Sturmian bounds for H₇⁶⁺ as a piece of the simple cubic lattice

Nuclei 1–7, each of charge 1, are fixed at (0,0,1), (0,1,1), (1,1,0), (1,1,1), (1,2,1), (2,0,1) and (2,1,1), in units of 2.5. An electron in ℝ³, at distances r₁, …, r₇ from them, has H = −½Δ − 1/r₁ − … − 1/r₇ in atomic units. We enclose its ground energy E.

Bounds are rounded outwards (lower ones down, upper ones up), and the ratios Mv/v up for E's lower bound and down for its upper one. Gaps and percentages of −E come from the printed bounds.

The point group Cs makes the sites within {1,6} and {2,7} equivalent. The table gives the distances Rᵢⱼ, the potential of the other charges Zⱼ, and ⟨H⟩ (rounded up) in each nucleus's own 1s orbital. Distances, overlaps and matrices are shown rounded, but used unrounded.
site | to 1 | to 2 | to 3 | to 4 | to 5 | to 6 | to 7 | Σ Zⱼ/Rᵢⱼ | 1s energy
1 | 0 | 2.5 | 4.33 | 3.54 | 5.59 | 5 | 5.59 | 1.47 | −1.96
2 | 2.5 | 0 | 3.54 | 2.5 | 3.54 | 5.59 | 5 | 1.74 | −2.22
3 | 4.33 | 3.54 | 0 | 2.5 | 3.54 | 4.33 | 3.54 | 1.71 | −2.19
4 | 3.54 | 2.5 | 2.5 | 0 | 2.5 | 3.54 | 2.5 | 2.17 | −2.62
5 | 5.59 | 3.54 | 3.54 | 2.5 | 0 | 5.59 | 3.54 | 1.61 | −2.09
Site 4 gives E ≤ −2.62, and merging all 7 units of charge gives E ≥ −24.5.

In the inner product of −½Δ + k²/2, k/rᵢ = Σₙ Pᵢₙ/n, where Pᵢₙ projects on the n² Sturmians of shell n about site i (hydrogen orbitals, all with exponent k). So H ≥ −k²/2 exactly when K = Σ ZᵢPᵢₙ/n is at most k (Birman–Schwinger). Past shell N, replacing 1/n by 1/(N+1) raises K and gives a lower bound on E, while replacing it by 0 gives an upper bound. As Σₙ Pᵢₙ = 1, either leaves a finite matrix.

For N = 1, K ≤ 3.5 + ½Σ ZᵢPᵢ₁, and that sum's nonzero eigenvalues are those of Mᵢⱼ = S(Rᵢⱼ)Zⱼ, with the overlap S(R) = (1+kR)e^(−kR). For a positive v, the top one lies between the least and greatest (Mv)ᵢ/vᵢ (Collatz–Wielandt). At k = 4.1, S(2.5) = 0.00040 and the rest are under 0.0005. With v = 1 the greatest ratio is 1.002. So K ≤ 3.5 + 1.002/2 ≤ 4.1, and E ≥ −8.405.
For the upper bound, K ≥ Σ ZᵢPᵢ₁. At k = 1.37, S(2.5) = 0.144, S(3.54) = 0.046, S(4.33) = 0.018, S(5) = 0.0083 and S(5.59) = 0.0041. Here are M, with its columns summed over equivalent sites, and a v:
M | 1,6 | 2,7 | 3 | 4 | 5 | v | Mv/v
1 | 1.008 | 0.148 | 0.018 | 0.046 | 0.004 | 2 | 1.379
2 | 0.148 | 1.008 | 0.046 | 0.144 | 0.046 | 3 | 1.439
3 | 0.037 | 0.092 | 1 | 0.144 | 0.046 | 3 | 1.402
4 | 0.092 | 0.288 | 0.144 | 1 | 0.144 | 5 | 1.382
5 | 0.008 | 0.092 | 0.046 | 0.144 | 1 | 3 | 1.383
So K reaches 1.379 ≥ 1.37, and E ≤ −0.93845.

More shells, with k tuned, give these bounds in interval arithmetic. Only functions invariant under Cs are needed, as the ground state is positive.
N | functions | tail 7/(N+1) | lower | upper | gap/(−E) | time
1 | 5 | 7/2 | −8.01 | −0.96 | 262% | 20 ms
2 | 22 | 7/3 | −4.53 | −1.38 | 117% | 20 ms
3 | 58 | 7/4 | −3.27 | −1.85 | 53% | 20 ms
4 | 120 | 7/5 | −2.87 | −2.23 | 24% | 40 ms
6 | 350 | 1 | −2.725 | −2.624 | 3.8% | 90 ms
8 | 768 | 7/9 | −2.706 | −2.676 | 1.1% | 0.4 s
11 | 1870 | 7/12 | −2.700 | −2.687 | 0.48% | 3.6 s
From N = 6 to 11 the gap falls like N^−3.4. The upper bound passes site 4's −2.62 by N = 6. An uncertified Ritz calculation in 337 Gaussians gives −2.695.

A cut only misprices the weight beyond it. Here, uncertified, are the N = 11 trial state's weights ⟨Pᵢₙ⟩ in percent, the Gaussians' ⟨1/rᵢ⟩ = −∂E/∂Zᵢ, and the same derivative of the N = 2 lower bound.
site | n=1 | 2 | 3 | 4 | 5 | 6 | 7 | n>7 | ⟨1/rᵢ⟩ | at N=2
1 | 0.4 | 1.6 | 6.6 | 17.9 | 29.1 | 26.2 | 11.5 | 6.7 | 0.282 | 1.05
2 | 4.0 | 9.9 | 22.4 | 31.8 | 21.8 | 5.9 | 1.3 | 2.9 | 0.421 | 1.28
3 | 4.8 | 12.5 | 27.5 | 34.0 | 16.1 | 1.5 | 1.3 | 2.3 | 0.454 | 1.19
4 | 46.6 | 34.6 | 13.4 | 3.4 | 1.2 | 0.3 | 0.1 | 0.4 | 0.980 | 1.84
5 | 2.6 | 8.8 | 23.8 | 35.5 | 22.0 | 3.7 | 0.9 | 2.7 | 0.407 | 1.18
So ⟨−½Δ⟩ ≈ −2.695 + 2×0.282 + 2×0.421 + 0.454 + 0.980 + 0.407 ≈ 0.55. Cutting only some sites from 8 shells to 2 drops the lower bound from −2.706 to −3.187 for {1,6} (18% of −E), −2.978 for {2,7} (10%), −2.834 for {5} (4.8%), −2.816 for {3} (4.1%) and −2.722 for {4} (0.60%).

Changing the charge of {5}, at N = 8:
charge | E
0.25 | [−2.424, −2.396]
0.5 | [−2.514, −2.486]
0.75 | [−2.608, −2.579]
1 | [−2.706, −2.676]
1.25 | [−2.817, −2.782]
1.5 | [−2.985, −2.904]
E is concave in it, with slope −⟨1/r₅⟩. So the chords from 1 to 0.25 and 1.25 prove 0.33 ≤ ⟨1/r₅⟩ ≤ 0.564.